Weighted Anderson clusters for the spin-1 Heisenberg cross-coupled ladder with four-spin exchange

Each cell n ∈ ℤ has spins aₙ and bₙ of length 1 (ħ = 1), and

H = Σₙ [aₙ·aₙ₊₁ + bₙ·bₙ₊₁ + aₙ·bₙ + 0.5 [aₙ·bₙ₊₁ + bₙ·aₙ₊₁ + (aₙ·bₙ)(aₙ₊₁·bₙ₊₁)]].

Bound the ground-state energy per cell, e, by sharing each coupling among its copies in a finite cluster, equally and then optimally.

Gaps come from the printed, rounded bounds.

If the translates of K add up to H, then e is at least K's lowest level. All bounds are verified and rounded outwards. On the consecutive sites a₁, b₁, a₂, b₂ (written a₁…b₂), equal shares give

K = a₁·a₂ + b₁·b₂ + (1/2) [a₁·b₁ + a₂·b₂ + a₁·b₂ + b₁·a₂ + (a₁·b₁)(a₂·b₂)].

For total spin 0, with a₁ + b₁ of length 0, 1 or 2, the matrix is [[0, −2√3/3, 0], [−2√3/3, −2, −√15/6], [0, −√15/6, −3]]. The sectors of K begin at −3.4092 for total spin 0 (3 multiplets), −3.118 for 1 (6), −1.841 for 2 (6), 0.5 for 3 (3) and 4.5 for 4 (1). The lowest is a root of 4λ³ + 20λ² + 17λ − 16. So e ≥ −3.410.

On a₁…a₃, equal shares give

K = (1/2) [a₁·a₂ + a₂·a₃ + a₁·b₁ + a₂·b₂ + a₁·b₂ + (a₁·b₁)(a₂·b₂)] + b₁·b₂ + (1/4) (b₁·a₂ + b₂·a₃).

The lowest sectors of K begin at −3.5211 for total spin 0 (6 multiplets), −3.229 for 1 (15), −2.912 for 2 (15) and −1.978 for 3 (10). So e ≥ −3.522.

The lowest multiplet has ⟨a₁·a₂⟩ = −0.94 and ⟨a₂·a₃⟩ = −1.64; ⟨a₁·b₁⟩ = −1.04 and ⟨a₂·b₂⟩ = 0.84; ⟨b₁·a₂⟩ = −0.26 and ⟨b₂·a₃⟩ = −1.24. To first order, moving part of a positive coupling to a copy with a higher mean raises the level. Optimizing and rounding gives

K = 0.74 a₁·a₂ + 0.26 a₂·a₃ + b₁·b₂ + 0.38 a₁·b₁ + 0.62 a₂·b₂ + 0.5 a₁·b₂ + 0.32 b₁·a₂ + 0.18 b₂·a₃ + 0.5 (a₁·b₁)(a₂·b₂).

The lowest sectors of K begin at −3.111 for total spin 0, −3.107 for 1, −3.073 for 2 and −2.175 for 3. So e ≥ −3.111. This cluster's −3.108 in the table below uses the shares before rounding.

Matrix-product states of bond dimension χ give e ≤ −2.296 (χ = 2), −2.500 (χ = 4), −2.536 (χ = 8), −2.560 (χ = 16), −2.570 (χ = 32) and −2.574 (χ = 48). For 8 of the 11 clusters tried, picked by their results, the table has the lower bound with equal shares, that level's total spin, and the bound with optimized shares. A gap is the distance to −2.574 as a fraction of |e| ≈ 2.574.

cluster | spins | states | equal shares | total spin | gap | optimized | gap | time
a₁…b₂ | 4 | 81 | −3.410 | 0 | 32% | −3.410 | 32% | 0.01 s
a₁…a₃ | 5 | 243 | −3.522 | 0 | 37% | −3.108 | 21% | 0.03 s
a₁…b₃ | 6 | 729 | −3.275 | 0 | 27% | −2.784 | 8.2% | 0.2 s
a₁…a₄ | 7 | 2187 | −3.151 | 0 | 22% | −2.772 | 7.7% | 0.4 s
b₁…b₄ | 7 | 2187 | −3.151 | 0 | 22% | −2.772 | 7.7% | 0.4 s
a₁…b₄ | 8 | 6561 | −3.088 | 0 | 20% | −2.732 | 6.1% | 2 s
b₁…a₅ | 8 | 6561 | −3.066 | 1 | 19% | −2.769 | 7.6% | 1 s
a₁…a₅ | 9 | 19683 | −2.952 | 1 | 15% | −2.697 | 4.8% | 4 s

So −2.697 ≤ e ≤ −2.574. The lower bound comes from the row a₁…a₅, by a separate certificate that is not printed. Optimized, a₁…b₃ already beats the −2.952 of nine spins with equal shares. On b₁…b₄ optimizing gains 0.379. With the rest kept equal, reweighting aₙ·aₙ₊₁, bₙ·bₙ₊₁ and aₙ·bₙ alone recovers 78% of the unrounded gain; aₙ·bₙ₊₁ and bₙ·aₙ₊₁ alone, 11%; (aₙ·bₙ)(aₙ₊₁·bₙ₊₁) alone, 5% (separate gains need not add up).

On a₁…a₅, the rounded shares below, listed from left to right, prove e ≥ −2.699. This cluster's −2.697 in the table above uses the shares before rounding. At the optimum, some state of the lowest level gives all copies of a term one mean. The means are uncertified.

term | copies' means at equal shares | new shares | common mean at the optimum | trial state
aₙ·aₙ₊₁ | −1.09, −1.18, −0.77, −1.53 | 0.21, 0.41, 0.3, 0.08 | −1.316 | −1.297
bₙ·bₙ₊₁ | −1.20, −1.27, −1.24 | 0.23, 0.49, 0.28 | −1.361 | −1.297
aₙ·bₙ | −1.11, 0.65, 0.25, −0.59 | 0.08, 0.37, 0.4, 0.15 | −0.051 | −0.104
aₙ·bₙ₊₁ | −0.02, −0.80, −0.21 | 0.12, 0.23, 0.15 | −0.085 | 0.018
bₙ·aₙ₊₁ | −0.13, −0.49, 0.02, 0.09 | 0.1, 0.23, 0.14, 0.03 | −0.044 | 0.016
(aₙ·bₙ)(aₙ₊₁·bₙ₊₁) | −0.54, 0.23, −0.48 | 0.12, 0.23, 0.15 | 0.191 | 0.217

Periodic rings have the uncertified energies per cell −2.7281 for 4 cells (below [−2.697, −2.574]) and −2.4492 for 5 (above).

With coupling J on (aₙ·bₙ)(aₙ₊₁·bₙ₊₁), the cluster a₁…a₃ has these rounded best shares. The upper bounds use χ ≤ 16.

J | equal-share bound | shares of aₙ·aₙ₊₁ | aₙ·bₙ | bₙ·aₙ₊₁ | e ≥ | e ≤
0.25 | −3.342 | 0.6, 0.4 | 0.5, 0.5 | 0.3, 0.2 | −3.271 | −2.647
0.75 | −3.730 | 0.8, 0.2 | 0.45, 0.55 | 0.5, 0 | −3.228 | −2.688
1 | −3.952 | 0.8, 0.2 | 0.45, 0.55 | 0.55, −0.05 | −3.447 | −2.918
1.5 | −4.728 | 1, 0 | 0.5, 0.5 | 0.5, 0 | −3.950 | −3.534